Three-photon Rabi model with a Kerr term: can a converged truncation be trusted?

A doublet (σz = ±1, σ₊ = σ₋† = |↑⟩⟨↓|) couples to an untruncated oscillator a. In units of a's quantum,
H = a†a + 0.5σz + 0.0006a†²a² + 0.02(a³ + a†³)(σ₊ + σ₋).
Among the states that H connects to |2,↓⟩ (two quanta), the lowest level seems to settle when a few are kept. Is that plateau the sector's ground energy?

Bounds are rounded outwards (lower ones down, upper ones up). Gaps and percentages come from the printed numbers, and the percentage for the plateau is rounded up.

a³σ₊ annihilates |2,↓⟩, and a†³σ₊ and a†³σ₋ alternately generate |2,↓⟩, |5,↑⟩, |8,↓⟩, |11,↑⟩, |14,↓⟩, …. In this chain d(n) = ⟨n|H|n⟩ and β(n) = ⟨n−1|H|n⟩², counting sites from 0.
|6j+2,↓⟩: d(2j) = (6j+2) − 0.5 + 0.0006(6j+2)(6j+1) = 0.0216j² + 6.0108j + 1.5012, β(2j) = 0.0004(6j+2)(6j+1)(6j).
|6j+5,↑⟩: d(2j+1) = (6j+5) + 0.5 + 0.0006(6j+5)(6j+4) = 0.0216j² + 6.0324j + 5.512, β(2j+1) = 0.0004(6j+5)(6j+4)(6j+3).
Thus d = 1.5012, 5.512, 7.5336, 11.566, 13.6092, 17.6632, 19.728, 23.8036, … and β = 0, 0.024, 0.1344, 0.396, 0.8736, 1.632, 2.736, 4.2504, ….

Cut after sites 1, 2, 3, 4, 6 and 8, the chain gives the upper bounds 1.49522506, 1.49519182, 1.49519160, 1.49519160, 1.49519160 and 1.49519160.

Further along, a flat wave of alternating sign has about this energy:
n | (d(n) + d(n+1))/2 | β(n+1) | β(n+2) | mean d minus both √β
2 | 9.5498 | 0.396 | 0.8736 | 7.99
4 | 15.6362 | 1.632 | 2.736 | 12.7
10 | 34.1546 | 15.708 | 20.2464 | 25.7
20 | 65.8826 | 104.832 | 120.2784 | 44.7
40 | 132.5786 | 762.6 | 819.3024 | 76.3
100 | 358.5866 | 11237.664 | 11573.6544 | 145
200 | 821.6666 | 88139.304 | 89459.1744 | 226
400 | 2071.8266 | 698134.584 | 703366.2144 | 398

For any weight q > 0, a link can lower the energy by at most qψ(n)² + (β/q)ψ(n−1)², by a completed square. So H ≥ diag R, with R(n) = d(n) − q(n) − β(n+1)/q(n+1) and q(0) = 0. The weights q(2j) = 0.0005(6j+2)(6j+1) and q(2j+1) = 0.0005(6j+5)(6j+4) give, for n ≥ 1,
R(2j) = 0.0216j² + 6.0108j + 1.5012 − 0.0005(6j+2)(6j+1) − 0.8(6j+3) = 0.0036j² + 1.2018j − 0.8998,
R(2j+1) = 0.0216j² + 6.0324j + 5.512 − 0.0005(6j+5)(6j+4) − 0.8(6j+6) = 0.0036j² + 1.2054j + 0.702.
So the lowest energy is E ≥ R(0) = −0.8988.

Now keep up to 6 sites exact. Beyond site 5, R(n) ≥ R(6) = 2.738 ≥ x = 1.49518, so there the pivots of H − x, eliminated inwards by p(n) = d(n) − x − β(n+1)/p(n+1), are at least q(n). From q(6) = 0.19, rounding down:
p(5): 16.16802 − 2.736/0.19 → 1.76802
p(4): 12.11402 − 1.632/1.76802 → 11.19095
p(3): 10.07082 − 0.8736/11.19095 → 9.99275
p(2): 6.03842 − 0.396/9.99275 → 5.99879
p(1): 4.01682 − 0.1344/5.99879 → 3.99441
p(0): 0.00602 − 0.024/3.99441 → 0.00001
All are positive, so E ≥ 1.49518. Each row below is a separate certificate, whose pivots keep more digits than the worked ones. With S = d(0) − E ≈ 0.00601:
last site kept | lower (pivots) | upper (chain cut there) | gap/S | time
1 | 0.30 (tail) | 1.50 | 200 | 5 ms
2 | 0.30 | 1.50 | 200 | 5 ms
3 | 1.4951864 | 1.4951916 | 8.7e-4 | 5 ms
4 | 1.49519087 | 1.49519160 | 1.2e-4 | 5 ms
5 | 1.4951915940 | 1.4951915942 | 3.3e-8 | 6 ms
(tail): set by the least R further out.

So the plateau is the lowest level, to within 0.00010% of S. The last trial state peaks on site 0, |2,↓⟩, with ⟨a†a⟩ ≈ 2.00 and ⟨σz⟩ ≈ −0.997 (uncertified). The first bound is short by 39833% of S.